Weighted clusters for the spin-1/2 ring-exchange model on the bilayer ruby lattice, J = (1, 1, 1), K = 1

Spins 1/2 sit on the infinite bilayer ruby lattice. Its 2D cell has twelve sites (A1 to A12), and A4(0,1) is A4 shifted by (0,1) cells. Each cell's 30 bonds form three symmetry classes:
class 1, J₁ = 1: A1–A3, A1–A9, A2–A4, A2–A5, A3–A9, A4–A5, A6–A8, A6–A12, A7–A10, A7–A11, A8–A12, A10–A11 (in a layer, making triangles)
class 2, J₂ = 1: A1–A2, A1–A4(0,1), A2–A9(−1,0), A3–A4(1,0), A3–A5, A5–A9(0,−1), A6–A10(1,0), A6–A11, A7–A8, A7–A12(−1,0), A8–A10(0,1), A11–A12(0,−1) (in a layer, making hexagons)
class 3, J₃ = 1: A1–A8, A2–A7, A3–A6, A4–A10, A5–A11, A9–A12 (rungs, making dimers)
H = Σ J Sᵢ·Sⱼ + K Σ R counts each bond once, with K = 1 and ħ = 1. Each cell has a term R on the rings A1–A2–A7–A8, A1–A4(0,1)–A10(0,1)–A8, A2–A7–A12(−1,0)–A9(−1,0), A3–A4(1,0)–A10(1,0)–A6, A3–A5–A11–A6 and A5–A9(0,−1)–A12(0,−1)–A11. It is the cyclic permutation of the four spins plus its inverse. Bound the ground-state energy per site, e.

Bounds are rounded outwards (lower ones down, upper ones up). Unless stated otherwise, gaps and percentages come from the printed numbers.

Let c₁, c₂, c₃ be the means of ⟨S·S⟩ over each class and r that of ⟨R⟩ over the rings. Then e = c₁ + c₂ + 0.5 c₃ + 0.5 r. One bond has S·S = −3/4, 1/4 at total spin 0, 1, with levels −0.75, 0.25. R lies between −2 and 2. Term by term, e ≥ −(5/2) × 0.75 − (1/2) × 2 = −2.8750.

Any state bounds e from above. These repeat a unit along the given cell vectors, perhaps with commuting or disjoint gates on top, so that interval arithmetic can evaluate them on the infinite lattice.
optimized unit | repeated by | e ≤
24 unentangled spins | (1,0) (1,−2) | −0.4583
one 12-site cluster | (1,0) (0,1) | −1.0681
two 12-site clusters joined by eight 3-site gates | (1,0) (1,−2) | −1.0681

For Anderson's cluster bound, spread one cell's total couplings, 12 for c₁, 12 for c₂, 6 for c₃ and 6 for r, over the matching terms in a cluster, to make an operator W. Averaged over its symmetry copies, ⟨W⟩ = 12e in the ground state, so e ≥ λ/12 for its lowest eigenvalue λ. The weights can be tuned, and other terms added with weights that cancel over equivalent places, since neither changes that average. These are six of 44 clusters tried with tuned weights, each the best trade-off of bound and simplicity in its size range, except V, picked as a weaker contrast:
I, a square with three of its ten neighbours: A1, A2, A5, A3, A4, A8, A7
II, A1 with its five neighbours and two further sites: A1, A8, A3, A9, A2, A4(0,1), A7, A10(0,1)
III, a class-3 bond with its eight neighbours and one further site: A1, A8, A3, A6, A9, A12, A4(0,1), A10(0,1), A2, A7, A5
IV, a square with eight of its ten neighbours: A1, A3, A6, A8, A9, A12, A5, A11, A2, A7, A4(0,1), A10(0,1)
V, a square with six of its ten neighbours and two further sites: A1, A2, A5, A3, A4, A9, A10, A12, A6, A7, A8, A11
VI, a class-3 bond with its eight neighbours and six further sites: A1, A8, A2, A7, A4(0,1), A10(0,1), A9(−1,0), A12(−1,0), A3(−1,1), A6(−1,1), A5(−1,1), A11(−1,1), A3, A6, A9, A12

The table has certified lower bounds on e, with the number of free weights in brackets. The gap is from a row's best bound to the best trial state's energy, relative to 1.1931, that state's depth below the infinite-temperature energy 0.125.
cluster | sites | bonds by class | equal weights | tuned weights | added pair terms | added four-site terms | gap | seconds
I | 7 | 4+3+2 | −1.6668 | −1.5292 (6) | −1.5091 (12) | −1.4899 (37) | 35% | 0.2
II | 8 | 3+4+3 | −1.5043 | −1.3263 (3) | −1.3217 (5) | −1.3090 (13) | 20% | 0.2
III | 11 | 7+5+5 | −1.5112 | −1.3004 (15) | −1.2965 (43) | not run | 19% | 1
IV | 12 | 8+6+6 | −1.3833 | −1.2960 (12) | −1.2931 (25) | not run | 19% | 1
V | 12 | 12+4+6 | −1.5239 | −1.4670 (2) | −1.4670 (3) | −1.4510 (12) | 32% | 1
VI | 16 | 6+12+8 | −1.3150 | −1.1741 (9) | −1.1644 (20) | not run | 8.1% | 21
On VI, tuned weights close 57% of the gap from −1.3150 and added pair terms 3.9%. The 11 sites of III beat the 12 of V by 0.1545.

Number the sites of VI from 1 to 16. Each row's terms share its weight evenly.
for | terms | equal weight | mean in a ground state of that W | tuned weight
c₁ | 1–13, 1–15, 2–14, 2–16 | 8 | −0.009 | 10.56
c₁ | 13–15, 14–16 | 4 | −0.694 | 1.44
c₂ | 1–3, 1–5, 2–4, 2–6 | 4 | −0.180 | 6.23
c₂ | 3–7, 4–8, 5–9, 6–10 | 4 | −0.181 | 3.4
c₂ | 7–11, 8–12, 9–11, 10–12 | 4 | −0.181 | 2.37
c₃ | 1–2 | 0.75 | −0.125 | 1.97
c₃ | 3–4, 5–6 | 1.5 | −0.120 | 1.29
c₃ | 7–8, 9–10 | 1.5 | −0.120 | 1.7
c₃ | 11–12 | 0.75 | −0.123 | 0.75
c₃ | 13–14, 15–16 | 1.5 | −0.217 | 0.29
r | 1–3–4–2, 1–5–6–2 | 2 | −1.642 | 3.87
r | 3–4–8–7, 9–5–6–10 | 2 | −1.652 | 1.46
r | 9–11–12–10, 11–7–8–12 | 2 | −1.651 | 0.67
Equal weights let c₁ be −0.694 on 13–15 but −0.009 on the equivalent 1–13. Tuning gives these two terms the weights 0.72 and 2.6, and both means become −0.173 in a mixture of the tuned W's lowest states. For total Sᶻ = 0, 1, 2, 3, 4, W's lowest levels are −14.0905, −14.0891, −14.0878, −14.0878, −12.5772, and no other sector goes below the least of them. With these rounded weights, interval Cholesky factorization proves W ≥ −14.0906, so e ≥ −1.1743. The table's −1.1741 comes from a separate certificate, with the weights tuned to seven decimals.

That optimum still tells apart operators that the lattice makes equivalent. Added terms equalize the sets (a), (b) and (c) in turn, each the best of up to four tried, using seven of the eleven further free weights.
set | added terms | mean just before its turn | weight
(a) | S·S on 1–8, 1–10, 2–7, 2–9 | −0.045 | 2.42
(a) | S·S on 3–6, 4–5 | −0.090 | −2.45
(a) | S·S on 3–12, 4–11, 5–12, 6–11 | −0.053 | −0.5
(a) | S·S on 7–10, 8–9 | −0.048 | 0.53
(b) | S·S on 1–7, 1–9, 2–8, 2–10 | −0.031 | 1.51
(b) | S·S on 3–5, 4–6 | −0.084 | −1.54
(b) | S·S on 3–11, 4–12, 5–11, 6–12 | −0.034 | −0.6
(b) | S·S on 7–9, 8–10 | −0.021 | 0.63
(c) | S·S on 1–14, 1–16, 2–13, 2–15 | −0.014 | −0.16
(c) | S·S on 13–16, 14–15 | 0.131 | 0.16
The 13 earlier weights are now 10.61, 1.39, 8.28, 1.99, 1.73, 2.75, 1.12, 1.44, 0.39, 0.3, 4.43, 1.13, 0.44. With this rounding, W ≥ −13.9840, so e ≥ −1.1654, a gain of 0.0089. With unrounded weights, the three steps bring 46%, 42% and 12% of the gain. The table's −1.1644 comes from a separate certificate, with all 20 free weights tuned to seven decimals.

The best lower bound is the table's entry for VI with added pair terms, whose certificate isn't printed. So −1.1644 ≤ e ≤ −1.0681, which is 0.6098 to 0.7061 below the unentangled state's −0.4583. Diagonalizing 12 sites with periods (1,0) (0,1) gives an uncertified −1.1569.
uncertified mean | optimum of cluster VI | best trial state | difference × coefficient in e
c₁ | −0.1625 | 0.0000 | 0.1625
c₂ | −0.1598 | −0.1704 | −0.0106
c₃ | −0.1641 | −0.1311 | 0.0165
r | −1.5201 | −1.6642 | −0.0721
The last column adds up to 0.0963, which is cluster VI's gap.

Retuning cluster IV, without added terms, at other values of K gives these bounds, beside its uncertified means:
K | e ≥ | c₁ | c₂ | c₃ | r
0.25 | −0.7597 | −0.19 | −0.38 | −0.22 | −0.63
0.5 | −0.8920 | −0.16 | −0.30 | −0.17 | −1.35
0.75 | −1.0801 | −0.13 | −0.26 | −0.15 | −1.63
1.25 | −1.5282 | −0.07 | −0.21 | −0.12 | −1.90
1.5 | −1.7682 | −0.05 | −0.20 | −0.12 | −1.94
2 | −2.2566 | −0.04 | −0.19 | −0.13 | −1.97
Used as a trial state at another K, the original ground state has energy e + (0.5 r)(K − 1), which can't be below that row's bound. Since e ≤ −1.0681, K = 0.25 gives r ≤ (−0.7597 + 1.0681)/(−0.375) ≤ −0.822.